Bounding H² instead of H: six Majorana fermions with six couplings

The γᵢ are Hermitian, with γᵢγⱼ + γⱼγᵢ = 2δᵢⱼ, and act on 8 states, of both fermion parities. A string is a Hermitian product such as iγ₁γ₂, and squares to 1. Enclose the lowest eigenvalue E₀ of
  (a) H = −iγ₄γ₅ − 2iγ₄γ₆ − 2γ₁γ₂γ₃γ₆ − γ₁γ₃γ₄γ₆ + 2γ₂γ₃γ₄γ₅ − γ₂γ₃γ₅γ₆
  (b) H = −iγ₄γ₅ − 4iγ₄γ₆ + γ₁γ₂γ₃γ₆ + 2γ₁γ₃γ₄γ₆ + 4γ₂γ₃γ₄γ₅ + 2γ₂γ₃γ₅γ₆

Bounds are rounded outwards (lower ones down, upper ones up). Percentages come from the rounded numbers as printed.

(a) A sum Σ aP of mutually anticommuting strings squares to Σ a², so it is at least −√(Σ a²). Splitting the terms into such groups,
  2γ₂γ₃γ₄γ₅ − 2iγ₄γ₆ − γ₂γ₃γ₅γ₆ ≥ −√(4 + 4 + 1) = −3
  −2γ₁γ₂γ₃γ₆ − γ₁γ₃γ₄γ₆ ≥ −√(4 + 1) = −√5
  −iγ₄γ₅ ≥ −1
and E₀ ≥ −4 − √5 ≥ −6.2361.

In H², only commuting pairs leave cross terms:
  2(−iγ₄γ₅)(−2γ₁γ₂γ₃γ₆) = 4iγ₁γ₂γ₃γ₄γ₅γ₆
  2(−iγ₄γ₅)(2γ₂γ₃γ₄γ₅) = 4iγ₂γ₃
  2(−2iγ₄γ₆)(−γ₁γ₃γ₄γ₆) = −4iγ₁γ₃
  2(−2γ₁γ₂γ₃γ₆)(2γ₂γ₃γ₄γ₅) = 8γ₁γ₄γ₅γ₆
  2(−γ₁γ₃γ₄γ₆)(2γ₂γ₃γ₄γ₅) = 4γ₁γ₂γ₅γ₆
  2(−γ₁γ₃γ₄γ₆)(−γ₂γ₃γ₅γ₆) = 2γ₁γ₂γ₄γ₅
So H² = 15 + 4iγ₁γ₂γ₃γ₄γ₅γ₆ + 4iγ₂γ₃ − 4iγ₁γ₃ + 8γ₁γ₄γ₅γ₆ + 4γ₁γ₂γ₅γ₆ + 2γ₁γ₂γ₄γ₅.

Grouping again,
  −4iγ₁γ₃ + 2γ₁γ₂γ₄γ₅ + 4γ₁γ₂γ₅γ₆ + 8γ₁γ₄γ₅γ₆ ≤ √(16 + 4 + 16 + 64) = 10
  4iγ₂γ₃ + 4iγ₁γ₂γ₃γ₄γ₅γ₆ ≤ 8 (term by term)
Thus H² ≤ 33 and E₀ ≥ −√33 ≥ −5.7446.

For an upper bound, start from the state with iγ₂γ₃ = iγ₄γ₅ = 1, iγ₁γ₆ = −1. With c = cos θ and s = sin θ, U = exp(iθG/2) has U†PU = cP + i·sPG if P anticommutes with G. Apply U in turn for
  G = iγ₅γ₆, c₁ = 12/13, s₁ = 5/13
  G = iγ₂γ₄, c₂ = 24/25, s₂ = −7/25
  G = iγ₄γ₆, c₃ = 40/41, s₃ = 9/41
Only products of the fixed strings have nonzero means in the starting state, so ⟨iγ₄γ₅⟩ = ⟨γ₁γ₂γ₃γ₆⟩ = c₁c₂c₃ = 2304/2665, ⟨iγ₄γ₆⟩ = s₁c₂ = 24/65, ⟨γ₁γ₃γ₄γ₆⟩ = −c₁s₂ = 84/325, ⟨γ₂γ₃γ₄γ₅⟩ = −c₁c₃ = −480/533, ⟨γ₂γ₃γ₅γ₆⟩ = c₁s₃ = 108/533. This gives ⟨H⟩ = −2304/2665 − 2·(24/65) − 2·(2304/2665) − 84/325 + 2·(−480/533) − 108/533 ≤ −5.5942.

Hence −5.7446 ≤ E₀ ≤ −5.5942, a gap of 2.7% of the trial energy's depth below the spectrum's mean (at 0). Numerically (uncertified) E₀ ≈ −5.6935, so the upper bound has 66% of the slack.

(b) Grouping the terms,
  4γ₂γ₃γ₄γ₅ − 4iγ₄γ₆ + 2γ₂γ₃γ₅γ₆ ≥ −√(16 + 16 + 4) = −6
  γ₁γ₂γ₃γ₆ + 2γ₁γ₃γ₄γ₆ ≥ −√(1 + 4) = −√5
  −iγ₄γ₅ ≥ −1
and E₀ ≥ −7 − √5 ≥ −9.2361.

The cross terms are
  2(−iγ₄γ₅)(γ₁γ₂γ₃γ₆) = −2iγ₁γ₂γ₃γ₄γ₅γ₆
  2(−iγ₄γ₅)(4γ₂γ₃γ₄γ₅) = 8iγ₂γ₃
  2(−4iγ₄γ₆)(2γ₁γ₃γ₄γ₆) = 16iγ₁γ₃
  2(γ₁γ₂γ₃γ₆)(4γ₂γ₃γ₄γ₅) = −8γ₁γ₄γ₅γ₆
  2(2γ₁γ₃γ₄γ₆)(4γ₂γ₃γ₄γ₅) = −16γ₁γ₂γ₅γ₆
  2(2γ₁γ₃γ₄γ₆)(2γ₂γ₃γ₅γ₆) = 8γ₁γ₂γ₄γ₅
So H² = 42 − 2iγ₁γ₂γ₃γ₄γ₅γ₆ + 8iγ₂γ₃ + 16iγ₁γ₃ − 8γ₁γ₄γ₅γ₆ − 16γ₁γ₂γ₅γ₆ + 8γ₁γ₂γ₄γ₅.

Grouping again,
  16iγ₁γ₃ + 8iγ₂γ₃ + 8γ₁γ₂γ₄γ₅ − 16γ₁γ₂γ₅γ₆ ≤ √(256 + 64 + 64 + 256) = 8√10
  −8γ₁γ₄γ₅γ₆ − 2iγ₁γ₂γ₃γ₄γ₅γ₆ ≤ 10 (term by term)
Thus H² ≤ 52 + 8√10 and E₀ ≥ −8.792.

For an upper bound, start from the uniform mixture with iγ₁γ₃ = iγ₄γ₆ = 1. Apply U in turn for
  G = γ₂γ₃γ₅γ₆, c₁ = 21/29, s₁ = 20/29
  G = γ₂γ₃γ₄γ₅, c₂ = 15/17, s₂ = −8/17
  G = iγ₂γ₄, c₃ = 40/41, s₃ = 9/41
  G = γ₁γ₃γ₅γ₆, c₄ = 40/41, s₄ = 9/41
Then ⟨iγ₄γ₅⟩ = c₃s₄ = 360/1681, ⟨iγ₄γ₆⟩ = c₁c₂c₃c₄ = 504000/828733, ⟨γ₁γ₂γ₃γ₆⟩ = −s₃c₄ = −360/1681, ⟨γ₁γ₃γ₄γ₆⟩ = −c₃c₄ = −1600/1681, ⟨γ₂γ₃γ₄γ₅⟩ = −s₁ = −20/29, ⟨γ₂γ₃γ₅γ₆⟩ = c₁s₂c₃c₄ = −268800/828733. This gives ⟨H⟩ = −360/1681 − 4·(504000/828733) − 360/1681 + 2·(−1600/1681) + 4·(−20/29) + 2·(−268800/828733) ≤ −8.1718.

Hence −8.792 ≤ E₀ ≤ −8.1718, a gap of 7.6% of the trial energy's depth below the spectrum's mean (at 0). Numerically E₀ ≈ −8.5349, so the upper bound has 59% of the slack.